Rydberg blockade on a king's graph with vacancies (21 atoms), at detuning Δ = 0

21 atoms sit on a square grid of spacing 1 (dots are empty):
  .  1  2  3  4
  5  6  7  8  9
  . 10 11  . 12
 13 14 15 16  .
 17 18 19 20 21
A radius of 1.6 blockades 52 pairs. No such pair may be doubly excited. In units of half the Rabi frequency, H = −Σ σˣᵢ − Δk on the allowed configurations, where k counts excited atoms and Δ = 0. Bound the lowest energy E₀.

Bounds, including those on Hψ/ψ, ⟨k⟩ and the cliques' levels, are rounded outwards (lower ones down, upper ones up). Widths come from the printed bounds.

Keeping the blockade only inside the cliques {1,2,6,7}, {3,4,8,9}, {5,10}, {11}, {12}, {13,14,17,18}, {15,16,19,20}, {21} enlarges the space, which can only lower the energy. Each clique is then a superatom whose drive grows as √size, with lowest level −√4 = −2, −√2 > −1.415 and −√1 = −1, so E₀ ≥ −4×2 − 1.415 − 3×1 = −12.415.

Off-diagonal elements are ≤ 0, so E₀ ≥ min Hψ/ψ for any ψ > 0 (Barta). The N(k) configurations with k excitations leave at most F(k) atoms free to be excited. Take ψ = 0.62ᵏ. Then Hψ/ψ (last column) is lowest for an excited set that leaves the most free:
k | N | such a set | its free atoms | F | −k/0.62 − 0.62F ≥
0 | 1 | {} | {1…21} | 21 | −13.02
1 | 21 | {21} | {1…15,17,18,19} | 18 | −12.78
2 | 158 | {4,12} | {1,2,5,6,7,10,11,13,14,15,17…21} | 15 | −12.53
3 | 536 | {4,12,21} | {1,2,5,6,7,10,11,13,14,15,17,18,19} | 13 | −12.9
4 | 851 | {2,4,5,12} | {11,13,14,15,17…21} | 9 | −12.04
5 | 611 | {2,4,5,12,21} | {11,13,14,15,17,18,19} | 7 | −12.41
6 | 218 | {2,4,5,11,12,21} | {13,17,18,19} | 4 | −12.16
7 | 36 | {2,4,5,11,12,19,21} | {13,17} | 2 | −12.54
8 | 2 | {2,4,5,11,12,13,19,21} | {} | 0 | −12.91
So this ψ gives E₀ ≥ −13.02. From above, ψ = 0.5ᵏ weights the rows by N×0.25ᵏ, mostly k = 0 (3.5%), k = 1 (18.4%), k = 2 (34.7%), k = 3 (29.4%), k = 4 (11.7%) and k = 5 (2.1%). The unrounded weights give ⟨k⟩ ≥ 2.343, so E₀ ≤ −(2/0.5)⟨k⟩ ≤ −9.37.

Now let ψ be any function of k. Barta gives E₀ ≥ −12.44 if every ratio r(k) = ψ(k+1)/ψ(k) has F(k)r(k) ≤ 12.44 − k/r(k−1). Rounding each down:
  r(0) = 12.44/21 → 0.5923
  r(1) = (12.44 − 1/0.5923)/18 → 0.5973
  r(2) = (12.44 − 2/0.5973)/15 → 0.6061
  r(3) = (12.44 − 3/0.6061)/13 → 0.5761
  r(4) = (12.44 − 4/0.5761)/9 → 0.6107
  r(5) = (12.44 − 5/0.6107)/7 → 0.6075
  r(6) = (12.44 − 6/0.6075)/4 → 0.6408
  r(7) = (12.44 − 7/0.6408)/2 → 0.758
and finally 12.44 − 8/0.758 ≈ 1.9 ≥ 0. This is a tridiagonal eigenproblem with squared off-diagonals (k+1)F(k) = 21, 36, 45, 52, 45, 42, 28, 16. Rayleigh's upper bound replaces F(k) by its mean (k+1)N(k+1)/N(k), giving 21, 2²×158/21 ≈ 30.1, 3²×536/158 ≈ 30.5, 4²×851/536 ≈ 25.4, 5²×611/851 ≈ 17.9, 6²×218/611 ≈ 12.8, 7²×36/218 ≈ 8.09, 8²×2/36 ≈ 3.56.

Barta's and Rayleigh's bounds, each optimized separately, with parameters counted after symmetry and widths relative to the 9.809 that driving provably gains:
  ψ(k), from the two tridiagonal eigenvalues (8 parameters): [−12.4354, −9.4101], 31%
  a factor per excited atom (21 parameters, 0.1 s): [−11.4094, −9.7697], 17%
  × a function of k (28 parameters, 0.2 s): [−10.8381, −9.7799], 11%
  × a factor per free atom (46 parameters, 0.7 s): [−9.9974, −9.8065], 1.9%
  × pair factors at distance 2 in the blockade graph (101 parameters, 9 s): [−9.8998, −9.8077], 0.94%
  eigenvector (all 2434 configurations): [−9.8091, −9.8090]

Elsewhere ψ(k) gives [−4.53, −4.10] at Δ = −4, [−22.25, −17.99] at Δ = 2 and [−160.80, −160.17] at Δ = 20. For large Δ the ends approach −8Δ − 16/Δ and −8Δ − 3.56/Δ.